Boundary terms in a cluster bound for the extended Hubbard model of poly(1,4-naphthylene)

An infinite chain of C10H6 units is modelled by one π orbital on each of the sites A, B, C, D, E, F, G, L, M, O (carbon). Each cell's bonds, with the far end's cell offset in brackets, are of eight types:
  α: A–B, C–D, with t = 2.4
  β: A–F, D–E, with t = 2.4
  γ: B–C, with t = 2.4
  δ: E–F, with t = 2.4
  ζ: E–G, F–O, with t = 2.4
  θ: G–L, M–O, with t = 2.4
  ι: L–M, with t = 2.4
  ν: D–A(1), with t = 2.2
Coordination numbers are 3 for A, D, E and F, and 2 for B, C, G, L, M and O.

  H = Σ_bonds [−t T_ij + V q_i q_j] + Σ_sites (U/2) q_i²,

with T_ij = Σ_σ (c†_iσ c_jσ + h.c.) and q_i = n_i − 1. Here V = 2 and U = 8. Energies are in eV. There is n = 1 electron per site, and e is the ground-state energy per site.

Take the clusters I = E0 F0 G0 L0 M0 and II = B0 C0 D0 E0 A1, with sites numbered 1 to 5 in that order. Sites are named by position, so B1 is site B of cell 1. Which equalities between the means of equivalent operators raise their lower bound on e most, starting from equal weights?

Bounds are rounded outwards (lower ones down, upper ones up). Gaps and percentages come from the printed numbers.

Averaging a ground state over the lattice's symmetries keeps its energy and gives equivalent terms equal means. The equivalent sites are A ~ D, B ~ C, E ~ F, G ~ O and L ~ M. So if a cluster operator h has the same total coefficient, for each type of term, as one cell of H, then 10e = ⟨h⟩, which is at least the lowest level λ of h over all sectors of particle number and Sᶻ. Particle–hole symmetry makes a chemical potential unnecessary. A cluster's means refer to the lowest state of h, or to a mixture if there are several. Cluster I has the bonds δ 12, ζ 13, θ 34, ι 45. Cluster II has the bonds α 23, β 34, γ 12, ν 35. Equal weights on all their symmetric copies give
  h on I = −2.4(T_12 + T_45) − 4.8(T_13 + T_34) + (8/3)(q_1² + q_2²) + 8 q_3² + 4(q_4² + q_5²) + 2(q_1 q_2 + q_4 q_5) + 4(q_1 q_3 + q_3 q_4),
  h on II = −4.8(T_23 + T_34) − 2.4 T_12 − 2.2 T_35 + 4(q_1² + q_2² + q_3² + q_5²) + (8/3) q_4² + 4(q_2 q_3 + q_3 q_4) + 2(q_1 q_2 + q_3 q_5),
and, adding the two λ, e ≥ −2.7391. The largest sector has 100 states. Some of the means that should agree are (uncertified)
  q_1² in I 0.404, q_2² in I 0.259, q_4² in II 0.398;
  q_4² in I 0.355, q_5² in I 0.159;
  q_3² in II 0.462, q_5² in II 0.043;
  q_1² in II 0.243, q_2² in II 0.346.

Upper bounds come from trial states. Uncorrelated sites, filled at random so as to minimize just the on-site terms, have energy 0. A Hartree–Fock state (local spins up to 0.24, hardly any net spin) gives e ≤ −1.8349. Matrix-product states of bond dimension 16, 40 and 100 give e ≤ −1.9254, −1.9981 and −2.0475. A gap is the distance from a lower bound to −2.0475, relative to the energy 2.0475 gained over the uncorrelated sites.

If operators O₁ and O₂ are equivalent in the lattice, a multiple of O₁ − O₂ may be added to h, and the best one forces ⟨O₁⟩ = ⟨O₂⟩. We write X_ij = Σ_σ (c†_iσ c_jσ + h.c.)(n_i,−σ − ½) and R_kij = c†_k↑ c†_k↓ (c_i↓ c_j↑ + c_j↓ c_i↑) + h.c. For the five types of operator whose means disagree most, among simple ones on up to three orbitals, imposing just the most violated relation gives
  q_3² in II − q_5² in II, with mean 0.419: e ≥ −2.5971;
  q_4² T_12 in I − q_5² T_12 in I, with mean 0.315: e ≥ −2.6948;
  q_2² T_15 in I − q_1² T_24 in I, with mean 0.259: e ≥ −2.7127;
  q_1² T_45 in I − q_2² T_45 in I, with mean 0.205: e ≥ −2.7178;
  T_15 in I − T_24 in I, with mean 0.201: e ≥ −2.7375.
Each step below makes such trials and keeps the best, reoptimizing all coefficients. An arrow is a translation, and ~ another symmetry.
step | O₁ | O₂ | their sites | ⟨O₁⟩, ⟨O₂⟩ before | both after | lower bound | its rise as a share of the starting gap
1 | q_3² in II | q_5² in II | D0 ~ A1 | 0.462, 0.043 | 0.397 | −2.5971 | 21%
2 | q_4² T_12 in I | q_5² T_12 in I | L0 E0 F0 ~ M0 E0 F0 | 0.485, 0.170 | 0.306 | −2.5528 | 6.4%
3 | q_1² in I | q_2² in I | E0 ~ F0 | 0.395, 0.174 | 0.377 | −2.5195 | 4.8%
4 | q_2² in II | q_1² in II | C0 ~ B0 | 0.332, 0.244 | 0.323 | −2.5039 | 2.3%
5 | X_14 in I | X_25 in I | E0 L0 ~ F0 M0 | 0.013, −0.052 | 0.007 | −2.5008 | 0.4%
6 | X_41 in I | X_52 in I | L0 E0 ~ M0 F0 | 0.021, −0.025 | 0.015 | −2.4991 | 0.2%
7 | q_4 T_25 in I | q_5 T_14 in I | L0 F0 M0 ~ M0 E0 L0 | 0.136, 0.115 | 0.126 | −2.4989 | 0.03%
8 | q_4² in I | q_5² in I | L0 ~ M0 | 0.334, 0.316 | 0.330 | −2.4968 | 0.3%
9 | q_1² in I | q_4² in II | E0 → E0 | 0.390, 0.379 | 0.386 | −2.4967 | 0.01%
10 | R_125 in I | R_214 in I | E0 F0 M0 ~ F0 E0 L0 | −0.150, −0.156 | −0.153 | −2.4966 | 0.01%

At step 3 the largest mismatch, 0.383 between T_24 in I and T_15 in I, would have gained 0.0055, against 0.0333 for the one kept. Steps 2, 5, 6, 7 and 10 bring in operators that h did not contain. Rounded to three decimals, the final certificate adds to h
  3.948(q_3² in II − q_5² in II) + 0.101(q_4² T_12 in I − q_5² T_12 in I) + 1.577(q_1² in I − q_2² in I) + 3.424(q_2² in II − q_1² in II) + 0.829(X_14 in I − X_25 in I) + 1.088(X_41 in I − X_52 in I) + 0.116(q_4 T_25 in I − q_5 T_14 in I) + 2.275(q_4² in I − q_5² in I) + 0.161(q_1² in I − q_4² in II) + 0.084(R_125 in I − R_214 in I).
With 0, 1, 2, … electrons the lowest levels are about 33.49, 12.21, −1.90, −8.34, −12.435, −12.435, −12.435, −8.34, −1.90, 12.21, 33.49 on I; 30.51, 8.18, −5.97, −10.33, −12.531, −12.531, −12.531, −10.33, −5.97, 8.18, 30.51 on II. The proved minima give e ≥ [−12.4348 − 12.5314]/10 ≥ −2.4967. A separate certificate, not shown, has less rounded coefficients, and its own minima over all particle numbers give −2.4966.

Optimizing the weights of H's terms imposes 5 relations and gives −2.5075. Whole families, with S_i the spin at i, P_ij = c†_i↑ c†_i↓ c_j↓ c_j↑ + h.c., Y_ij = Σ_σ (c†_iσ c_jσ + h.c.)(n_i,−σ − n_j,−σ)² and S_ij = ½ c†_i σ c_j + h.c. (σ being the Pauli matrices), add to that:
family | more relations | lower bound | share of that gap closed
+ X_ij | 2 | −2.4968 | 2.3%
+ q_k² S_i·S_j | 6 | −2.4986 | 1.9%
+ q_k² T_ij | 4 | −2.4994 | 1.8%
+ S_i·S_j | 2 | −2.4998 | 1.7%
+ q_i q_j | 2 | −2.5005 | 1.5%
+ P_ij | 2 | −2.5010 | 1.4%
+ S_k·S_ij | 2 | −2.5013 | 1.3%
+ R_kij | 2 | −2.5033 | 0.9%
+ q_i² q_j² | 2 | −2.5047 | 0.6%
+ q_k T_ij | 2 | −2.5068 | 0.2%
+ Y_ij | 1 | −2.5072 | 0.1%
+ the families on up to two orbitals together | 12 | −2.4966 | 2.4%
+ the families on up to three orbitals together | 28 | −2.4965 | 2.4%
The first eight families' largest mismatches at the optimized weights are X_41 in I 0.016 against X_52 in I −0.135; q_2² S_1·S_5 in I 0.011 against q_1² S_2·S_4 in I −0.024; q_2² T_15 in I −0.156 against q_1² T_24 in I −0.235; S_2·S_5 in I 0.093 against S_1·S_4 in I 0.049; q_1 q_4 in I 0.015 against q_2 q_5 in I −0.130; P_14 in I −0.010 against P_25 in I −0.116; S_4·S_25 in I 0.241 against S_5·S_14 in I 0.138; R_125 in I −0.133 against R_214 in I −0.178.
The family T_ij, with one relation, gains next to nothing alone and has no row. The last row took 0.3 s from a warm start, and the ten chosen relations reach 99.96% of its gain over their starting point.

The gap 0.4490 of the best bound splits among the terms of H by the difference of their uncertified means:
term | coefficient per site | mean in the bound | in the best trial state | part of the gap
q_i² on A and D | 0.8 | 0.3952 | 0.3470 | −0.0386
q_i² on E and F | 0.8 | 0.3858 | 0.3658 | −0.0160
q_i² on G and O | 0.8 | 0.3412 | 0.3182 | −0.0184
q_i² on L and M | 0.8 | 0.3303 | 0.3207 | −0.0077
T_ij on α bonds | −0.48 | 0.9010 | 1.2970 | −0.1901
q_i q_j on α bonds | 0.4 | −0.1127 | −0.1657 | −0.0212
T_ij on β bonds | −0.48 | 1.5727 | 0.9622 | 0.2930
q_i q_j on β bonds | 0.4 | −0.2648 | −0.1144 | 0.0602
T_ij on γ bonds | −0.24 | 1.5970 | 1.0133 | 0.1401
q_i q_j on γ bonds | 0.2 | −0.2332 | −0.1136 | 0.0239
T_ij on δ bonds | −0.24 | 1.2998 | 0.9612 | 0.0813
q_i q_j on δ bonds | 0.2 | −0.2021 | −0.1074 | 0.0189
T_ij on ζ bonds | −0.48 | 1.2406 | 1.0231 | 0.1044
q_i q_j on ζ bonds | 0.4 | −0.1746 | −0.1235 | 0.0204
T_ij on θ bonds | −0.48 | 1.2218 | 1.3416 | −0.0575
T_ij on ι bonds | −0.24 | 1.2230 | 1.0304 | 0.0462
q_i q_j on ι bonds | 0.2 | −0.1581 | −0.1214 | 0.0073
T_ij on ν bonds | −0.22 | 0.6386 | 0.6067 | 0.0070
Three smaller terms, not listed, make up −0.0045. These approximate parts add up to 0.4487.

Result: −2.4965 ≤ e ≤ −2.0475 eV, a gap of 22%. The lower bound comes from adding the families on up to three orbitals together, by a separate certificate that is not shown. The best mean-field energy found, −1.8349, is too high by 0.2126 to 0.6616.